Handy–Bessis bounds for the potential −1/r + 0.1r + 0.1r² (two dimensions, ℓ = 0)

A particle in two dimensions has H = ½p² + V(r), with V = −1/r + 0.1r + 0.1r² and ħ = m = 1. Its angular momentum is ℓ = 0. Bound the lowest level of this sector, E₀.

Bounds, including derived ones, are rounded outwards (lower ones down, upper ones up). Widths come from the printed numbers.

The reduced radial function u obeys −0.5u″ + Uu = Eu, with U = −0.125r⁻² − r⁻¹ + 0.1r + 0.1r², and vanishes at the origin like √r. The lowest state has no node, so μₜ = ∫rᵗ Gu dr, with G = √r, are the moments of a positive measure. For a test function Gh, (H − E)Gh = GR with
  R = −0.5h″ − 0.5r⁻¹h′ + (0.1r² + 0.1r − r⁻¹ − E)h.
At E = E₀, ∫GRu dr = 0. Taking h = rᵗ gives
  0.1μₜ₊₂ + 0.1μₜ₊₁ − Eμₜ − μₜ₋₁ − 0.5t²μₜ₋₂ = 0
With μ₀ = 1, in terms of E, μ₁ and μ₋₁,
  μ₂ = 10E − μ₁ + 10μ₋₁
  μ₃ = 10 − 10E + μ₁ + 10Eμ₁ − 5μ₋₁
  μ₄ = 10 + 10E + 100E² + 9μ₁ − 20Eμ₁ + 5μ₋₁ + 100Eμ₋₁
  μ₅ = −10 + 190E − 200E² + 26μ₁ + 30Eμ₁ + 100E²μ₁ + 95μ₋₁ − 150Eμ₋₁

Their Hankel matrix must be positive, also when weighted by r⁻¹. For instance,
  μ₂ − μ₁² = 10E − μ₁ + 10μ₋₁ − μ₁² ≥ 0
  μ₁μ₃ − μ₂² = −100E² + 10μ₁ + 10Eμ₁ − 200Eμ₋₁ + 10Eμ₁² + 15μ₁μ₋₁ − 100μ₋₁² ≥ 0
Where that fails, some h has R > 0, which the integral above forbids at E₀. At E = −2.6,
  h = r⁴ − 6r³ + 14r² − 15r + 7.4
  h′ = 4r³ − 18r² + 28r − 15
  h″ = 12r² − 36r + 28
  R = 0.1r⁶ − 0.5r⁵ + 3.4r⁴ − 16.7r³ + 33.64r² − 25.26r + 6.24 + 0.1r⁻¹
R is positive for r > 0, with minimum 0.15 at r ≈ 0.627. As h > 0 too, the local energy E + R/h exceeds E, and E₀ > −2.6 (Barta).
At E = −1.74,
  h = r⁶ + 1000r⁵ − 10000r⁴ + 41000r³ − 88000r² + 105000r − 55400
  h′ = 6r⁵ + 5000r⁴ − 40000r³ + 123000r² − 176000r + 105000
  h″ = 30r⁴ + 20000r³ − 120000r² + 246000r − 176000
  R = 0.1r⁸ + 100.1r⁷ − 898.26r⁶ + 4839r⁵ − 23118r⁴ + 70540r³ − 109160r² + 80660r − 25396 + 2900r⁻¹
R is positive for r > 0, with minimum 290 at r ≈ 1.17. Here h changes sign at r ≈ 1.57. Kept only where h < 0, so that hR < 0, the test function is a trial state of energy below E, so E₀ < −1.74.
The table has the best bounds found as more moments are used, each with an exactly checked h. Diagonalization guides the search for E. The interval's width is relative to the first excitation energy in this sector, E₁ − E₀ ≈ 2.50.

moments up to | matrix size | E₀ | width | seconds
r² | 2 | none | — | 0.02
r⁴ | 3 | ≥ −6.0 | — | 0.04
r⁶ | 4 | [−2.42, −1.1] | 0.53 | 0.05
r⁸ | 5 | [−1.97, −1.79] | 0.072 | 0.06
r¹⁰ | 6 | [−1.921, −1.901] | 0.0080 | 0.07
r¹² | 7 | [−1.91606, −1.9141] | 7.8×10⁻⁴ | 0.07
r¹⁴ | 8 | [−1.915634, −1.91546] | 7.0×10⁻⁵ | 0.08
r¹⁶ | 9 | [−1.9155966, −1.915582] | 5.8×10⁻⁶ | 0.09
r²⁰ | 11 | [−1.91559329, −1.91559319] | 4.0×10⁻⁸ | 0.1

With moments up to r⁸: without the matrix weighted by r⁻¹, only E₀ ≥ −1.97 is found. Any positive factor may multiply both the measure and the test function, which changes the recursion. With moments up to r⁸, and factors scaled to the diagonalized state's size:

factor | E₀ | width
exp(−r) | [−1.91592, −1.9142] | 6.9×10⁻⁴
exp(−2r) | [−1.915635, −1.915570] | 2.6×10⁻⁵
exp(−5r) | [−3.3, −1.886] | 0.57
exp(−0.6r²) | ≤ −1.81 | —
exp(−1.5r²) | ≤ −1.901 | —
exp(−4r²) | ≤ −1.72 | —

With the factor exp(−2r),
  R = −0.5h″ + (2 − 0.5r⁻¹)h′ + (0.1r² + 0.1r − 2 − E)h
  0.1μₜ₊₂ + 0.1μₜ₊₁ − [2 + E]μₜ + 2tμₜ₋₁ − 0.5t²μₜ₋₂ = 0
At E = −1.9164,
  h = r⁴ − 4r³ − 9r² − 0.06r + 221
  h′ = 4r³ − 12r² − 18r − 0.06
  h″ = 12r² − 24r − 18
  R = 0.1r⁶ − 0.3r⁵ − 1.3836r⁴ + 7.4284r³ − 9.1536r² + 4.105016r − 0.5956 + 0.03r⁻¹
R is positive for r > 0, with minimum 0.013 at r ≈ 0.703. Also h > 0, so E₀ > −1.9164.
At E = −1.896,
  h = r² − 0.2r − 14.4
  h′ = 2r − 0.2
  h″ = 2
  R = 0.1r⁴ + 0.08r³ − 1.564r² + 2.5808r − 0.9024 + 0.1r⁻¹
R is positive for r > 0, with minimum 0.044 at r ≈ 0.231. Here h changes sign at r ≈ 3.90, so E₀ < −1.896.

moments up to | E₀ with this factor | width | seconds
r² | none | — | 0.2
r⁴ | [−1.97, −1.901] | 0.028 | 0.05
r⁶ | [−1.91606, −1.9139] | 8.6×10⁻⁴ | 0.04
r⁸ | [−1.915635, −1.915570] | 2.6×10⁻⁵ | 0.04
r¹⁰ | [−1.9155943, −1.9155916] | 1.1×10⁻⁶ | 0.07
r¹² | [−1.91559334, −1.91559322] | 4.8×10⁻⁸ | 0.1

Together, these bounds put E₀ in [−1.91559329, −1.91559322].

Perturbation theory about the Coulomb potential −1/r, whose lowest state is √r exp(−2r), multiplies that state by 1 + h₁ + h₂ + …, with
  h₁ = (−21r² − 8r³)/480
  h₂ = (16875r² + 15000r³ + 15660r⁴ + 7872r⁵ + 1280r⁶)/9216000
Its partial sums, of the terms as rounded, compare with the best bounds on E₀ as follows.

order | energy term | sum | (sum − nearer bound)/(E₁ − E₀)
0 and 1 | −1.9125 | −1.9125000 | 0.0012
2 | −15/4096 ≈ −0.0036621 | −1.9161621 | −2.3×10⁻⁴
3 | ≈ 0.0007665 | −1.9153956 | 7.9×10⁻⁵
4 | ≈ −0.0003014 | −1.9156970 | −4.1×10⁻⁵
5 | ≈ 0.0001786 | −1.9155184 | 3.0×10⁻⁵
6 | ≈ −0.0001456 | −1.9156640 | −2.8×10⁻⁵

Let E* be the lowest level for ℓ = 1. With test functions r^(3/2) exp(−2r) h,
  R = −0.5h″ + (2 − 1.5r⁻¹)h′ + (0.1r² + 0.1r − 2 + 2r⁻¹ − E)h
  0.1μₜ₊₂ + 0.1μₜ₊₁ − [2 + E]μₜ + 2(t + 1)μₜ₋₁ − 0.5t(t + 2)μₜ₋₂ = 0
  μ₂ = 20 + 10E − μ₁ − 20μ₋₁
  μ₃ = −60 − 10E + 21μ₁ + 10Eμ₁ + 35μ₋₁
  μ₄ = 500 + 410E + 100E² − 101μ₁ − 20Eμ₁ − 435μ₋₁ − 200Eμ₋₁
At E = 0.32,
  h = r² + r + 1
  h′ = 2r + 1
  h″ = 2
  R = 0.1r⁴ + 0.2r³ − 2.12r² + 3.78r − 2.32 + 0.5r⁻¹
R is positive for r > 0, with minimum 0.069 at r ≈ 0.536. Also h > 0, so E* > 0.32.
At E = 0.388,
  h = r⁴ − 3.4r³ − 3r² − 10.4r − 6.7
  h′ = 4r³ − 10.2r² − 6r − 10.4
  h″ = 12r² − 20.4r − 6
  R = 0.1r⁶ − 0.24r⁵ − 3.028r⁴ + 16.7792r³ − 33.746r² + 31.6652r − 13.6004 + 2.2r⁻¹
R is positive for r > 0, with minimum 0.030 at r ≈ 1.36. Here h changes sign at r ≈ 4.61, so E* < 0.388.
Moments up to r¹² put E* in [0.379999, 0.38007], and E* − E₀ in [2.2955922, 2.2956633].